The C2–C10 π bond order in 4-nitrophenolate from energy bounds alone

4-Nitrophenolate, C₆H₄NO₃⁻, has the SMILES [O-]c1ccc([N+](=O)[O-])cc1, whose order numbers its heavy atoms. It is held planar, with these (y, z) in Å: O1 (0, −3.22), C2 (0, −1.97), C3 (1.23, −1.18), C4 (1.22, 0.19), C5 (0, 0.91), N6 (0, 2.32), O7 (1.09, 2.93), O8 (−1.10, 2.93), C9 (−1.22, 0.19), C10 (−1.23, −1.18). Hydrogens lie on the outer bisectors, with C–H = 1.09 Å. Ĥ is the Coulomb Hamiltonian of 10 of its 12 valence π electrons (62 electrons in all are frozen) in 8 orbitals: π₂² π₃² π₄² π₅² π₆² of Hartree–Fock (RHF) in 6-31G, and the lowest 3 of the 4 virtual π combinations closest to the STO-3G space. Its rounded integrals define a finite-basis problem, not the continuum one. Energies are in mEh, with totals counted from E(RHF) = −508.258 Eh. The Fock levels are π₂ −394 (29% on C2), π₃ −308 (32% on O1), π₄ −291 (51% on O8), π₅ −222 (25% each on C10 and C3), π₆ −130 (27% on C5), π₇ 246 (34% on N6), π₈ 381 and π₉ 414 (31% on C2). Percentages are uncertified weights of orbitals on atoms and, below, of vectors in excitations i → a of the RHF determinant (only the largest are listed).

ψ is the lowest of 1176 ¹A′ states (in Cs), and A is the C2–C10 π bond order, ½(u†v + v†u) summed over spin, for their atomic p_x orbitals u and v. Operators are projected on these states. Atomic orbitals are the valence STO-3G functions, projected on all valence π orbitals, inactive ones included, and Löwdin-orthogonalized. Enclose ⟨A⟩ in ψ from the concavity of the lowest energy of Ĥ + λA, using a sharp floor under the second level and these trial states, found anew at each λ in fixed orbitals: configuration interaction truncated by excitation rank. Bounds are rounded outwards. Widths are taken from the printed bounds; other table entries, intermediate steps and diagnostics use unrounded values.

As exceptions, the worked example's bounds on ⟨A⟩, its δ, each λ* and ratios quoted in the text come from the printed numbers. The Ritz bound U is rounded up, and Temple's L down.

Shell by shell, RHF gives 0.0010 (frozen electrons) + 2×0.1846 (π₂) − 2×0.0352 (π₃) + 2×0.0001 (π₄) + 2×0.0612 (π₆) ≈ 0.422. A's spectrum lies between A₋ = −0.64 and A₊ = 1. With ψ as a trial state, the lowest ¹A′ level of Ĥ + λ(A − 0.42) obeys E₀(λ) ≤ E₀(0) + λ(⟨A⟩ − 0.42). So ⟨A⟩ is enclosed by a Ritz bound U ≥ E₀(0) and Temple's L = E − σ²/(β − E) ≤ E₀(±λ), where E and σ are a trial state's mean energy and spread. β is the second level (at λ = 0, 78% π₆ → π₇) rounded down, and is proved by an untimed Cholesky factorization after lifting the lowest state. λ is in mEh.

CISDT (466 functions) has U = −60.5. At λ = 200, L = −76.79 − 62.588²/(99 + 76.79) ≈ −99.1, so ⟨A⟩ ≥ 0.42 + (−99.1 + 60.5)/200 ≈ 0.22. At λ = −200, L = −75.38 − 62.334²/(98 + 75.38) ≈ −97.8, so ⟨A⟩ ≤ 0.42 + (−60.5 + 97.8)/200 ≈ 0.61.
λ | E | σ | β | L | ⟨A⟩
−1000 | −321.9 | 99.7 | −212 | −412.4 | ≤ 0.78
−500 | −141.6 | 68.3 | 9 | −172.6 | ≤ 0.65
−200 | −75.4 | 62.3 | 98 | −97.8 | ≤ 0.61
−100 | −64.5 | 62.4 | 114 | −86.3 | ≤ 0.68
−50 | −61.6 | 62.5 | 118 | −83.4 | ≤ 0.88
0 | −60.6 | 62.7 | 119 | −82.5 | –
50 | −61.5 | 62.8 | 118 | −83.5 | ≥ −0.04
100 | −64.5 | 62.8 | 115 | −86.5 | ≥ 0.16
200 | −76.8 | 62.6 | 99 | −99.1 | ≥ 0.22
500 | −164.9 | 67.2 | −16 | −195.3 | ≥ 0.15
1000 | −464.7 | 115 | −368 | −602.3 | ≥ −0.13

Summed over excited states, the uncertified curvature −E₀″(0) is χ = 2×0.0728²/183 (78% π₆ → π₇) + 2×0.0892²/269 (80% π₅ → π₇) + 2×0.111²/342 (51% π₆ → π₉) + 2×0.204²/393 (35% π₅ → π₉) + … ≈ 0.000782. If the uncertainty δ = U − L(0) = 22.0 and χ stayed constant, ±λ would give a width of 2δ/λ + χλ, which is least, 0.37, at λ* = √(44.0/0.000782) ≈ 240. Of the actual 0.39, rounding aside, about 53% comes from the errors of L, 41% from curvature and the rest from the error of U.

For each trial space, trying round λ in a range set by λ*, the excitation gap and A's spread, and with the width in units of 0.00159, the distance from RHF's 0.42223 to the uncertified true 0.42064:
trial | dimension | ms each | δ | λ* | best λ tried | lower | upper | width
RHF | 1 | <0.1 | 440 | 1100 | ±200 | A₋ | A₊ | 1000
CISD | 136 | 2 | 28 | 270 | ±200 | 0.14 | 0.69 | 350
CISDT | 466 | 18 | 22 | 240 | ±200 | 0.22 | 0.61 | 250
CISDTQ | 901 | 120 | 0.65 | 41 | ±50 | 0.387 | 0.454 | 42
CISDTQ5 | 1126 | 280 | 0.28 | 27 | ±20 | 0.398 | 0.443 | 28

From CISDT to CISDTQ5, δ shrinks 79-fold and the width 8.7-fold. Of the uncertified shift, −0.00159, changes of occupation (chiefly π₄ −0.053, π₅ −0.038, π₇ +0.077, π₈ +0.046 and π₉ +0.036) supply −0.00327. The other 0.00168 is off-diagonal, A_pq times the density matrix, with its largest terms from π₂–π₉ (2×0.0636×0.0189 ≈ 0.0024), π₆–π₉ (2×0.110×0.00957 ≈ 0.0021) and π₃–π₉ (2×0.0507×(−0.0198) ≈ −0.0020).